Three lower bounds compared for a sech-type well in three-dimensional hyperbolic space

A particle in three-dimensional hyperbolic space of curvature −1 has H = −∇² + V with V = −12 sech²r − 10 sech⁴r (ħ²/2m = 1), where r is the distance from a fixed point. E₀ is its lowest energy. Bound E₀ by a solvable potential, by a factorization and by Temple's inequality.

Bounds are rounded outwards (lower ones down, upper ones up). Gaps, percentages and ratios of misses come from the rounded numbers as printed.

The ground state has no node, so work among radial states. Here ∇²ψ = ψ″ + 2ψ′ coth r, with weight sinh²r. Put y = sech²r ∈ (0, 1], so that y′ = −2y tanh r, tanh²r = 1 − y and V = −12y − 10y².

The Pöschl–Teller potential V₀ = −357y/16 has levels eₙ = 1 − (13/4 − 2n)² for n < 13/8, and a continuum from 1. Since
  V − V₀ = 165y/16 − 10y² = y(165/16 − 10y) ≥ 0
min–max gives E₀ ≥ −153/16.

For real W(r), integrating ‖ψ′ + Wψ‖² by parts gives H = A†A + U, with A = d/dr + W and U = V + div W − W², where div W = W′ + 2W coth r. As A†A ≥ 0, E₀ ≥ inf U, and a number lies under U if the difference can be written with no negative term. With W = (a + by) tanh r, U = 2a − a² + (a² − 2ab + a − 12)y + (2ab − b² + 3b − 10)y² + b²y³, and inf U is largest near a = 3.93 and b = 0.884. For W = (393/100 + 22y/25) tanh r,
  div W = 393/50 + 393y/100 + 66y²/25 and W² = 154449/10000 − 85281y/10000 − 3839y²/625 − 484y³/625
  U = −75849/10000 + 4581y/10000 − 761y²/625 + 484y³/625
  U + 15203/2000 = (484/625)y(y − 4/5)² + (67/3125)(y − 7/8)² + 37/200000 + y/250000 ≥ 0
so E₀ ≥ −15203/2000 = −7.6015.

Let E₁ be the bottom of the rest of the spectrum in this sector. The Pöschl–Teller potential V₀ = −208y/9 has levels eₙ = 1 − (10/3 − 2n)² for n < 5/3, and a continuum from 1. Since
  V − V₀ = 100y/9 − 10y² = y(100/9 − 10y) ≥ 0
min–max gives E₁ ≥ −7/9. If E₁ ≥ ρ, then (H − E₀)(H − ρ) ≥ 0, so a state of mean energy η < ρ and variance σ² gives Temple's bounds η − σ²/(ρ − η) ≤ E₀ ≤ η.

For ψ = φ = (sech r)^(9/2), (H + 45/4)ψ = (51y/4 − 10y²)φ. Averaging over the normalized φ², ⟨yⁿ⁺¹⟩/⟨yⁿ⟩ = (2n + 7)/(2(n + 5)), so ⟨y⟩ = 7/10, ⟨y²⟩ = 21/40, ⟨y³⟩ = 33/80 and ⟨y⁴⟩ = 429/1280. Then
  (ψ, (H + 45/4)ψ) = ⟨51y/4 − 10y²⟩ = 357/40 − 21/4 = 147/40
  ‖(H + 45/4)ψ‖² = ⟨2601y²/16 − 255y³ + 100y⁴⟩ = 54621/640 − 1683/16 + 2145/64 = 8751/640
so η = −45/4 + 147/40 = −303/40 and σ² = 8751/640 − (147/40)² = 537/3200. Thus E₀ ≥ −303/40 − (537/3200)/(−7/9 + 303/40) > −7.5997.

So −7.5997 ≤ E₀ ≤ −7.5750, a gap of 0.29% of the binding energy (8.58 below the continuum at 1). Numerically (uncertified) E₀ ≈ −7.58351. On the same scale the lower bounds −9.5625, −7.6015 and −7.5997 miss it by 23%, 0.21% and 0.19%, and the upper by 0.099%. Here Temple's inequality comes 0.01799/0.01619 ≈ 1.1 times closer than the factorization.